Bound states of a tree with two attractive vertices and two leads

The wires are AB, AC, BD, CE, DF, DG, FI, GH, HJ of length 1. Half-infinite leads start at D and G. A continuous ψ has the energy ∫ψ′² + Σαψ(vertex)², with α = −1/2 at C and G; α = 0 at D, I and J; α = 1 at F and H; α = 2 at A; α = 3 at B and E. Count the levels λ = −κ² below the continuum, and bound them.

Bounds on λ and κ are rounded outwards (lower ones down, upper ones up).

For given vertex values, named after the vertices, the least energy is approached with ψ linear on the wires and nearly constant on the leads:

4A² + 5B² + 3C²/2 + 3D² + 4E² + 3F² + 3G²/2 + 3H² + I² + J² − 2AB − 2AC − 2BD − 2CE − 2DF − 2DG − 2FI − 2GH − 2HJ
= 4(E − C/4)² + (5/4)(C − 4A/5)² + (16/5)(A − 5B/16)² + (75/16)(B − 16D/75)² + (I − F)² + 2(F − D/2)² + (343/150)(D − 150G/343)² + (729/686)(G − 686H/729)² + (1501/729)(H − 729J/1501)² + (772/1501)J².

No square is negative, so nothing lies below zero.

Cutting every wire at its midpoint lowers all levels, and forcing ψ = 0 at a vertex's neighbours raises the lowest. Either way, each attractive vertex is left at the centre of a star, whose κ solves one equation.

vertex | cut star | pinned star
C | κ[2 tanh(κ/2)] = 1/2, κ ≤ 0.723 | unbound: Σ1/ℓ = 2 ≥ 1/2
G | κ[1 + 2 tanh(κ/2)] = 1/2, κ ≤ 0.367 | unbound: Σ1/ℓ = 2 ≥ 1/2

So the stars only exclude levels below −0.523.

With R the inverse of the zero-energy form's matrix, changing one α by −1/Rᵥᵥ makes that form singular, and a level passes through zero.

vertex | α | Rᵥᵥ | the count becomes
A | 2 | 65/193 | 1 for α < −63/65 ≈ −0.969
B | 3 | 48/193 | 1 for α < −49/48 ≈ −1.02
C | −1/2 | 196/193 | 1 for α < −291/196 ≈ −1.48
D | 0 | 150/193 | 1 for α < −193/150 ≈ −1.29
E | 3 | 121/386 | 1 for α < −23/121 ≈ −0.190
F | 1 | 134/193 | 1 for α < −59/134 ≈ −0.440
G | −1/2 | 343/193 | 1 for α < −729/686 ≈ −1.06
H | 1 | 729/772 | 1 for α < −43/729 ≈ −0.0590
I | 0 | 327/193 | 1 for α < −193/327 ≈ −0.590
J | 0 | 1.944 | 1 for α < about −0.514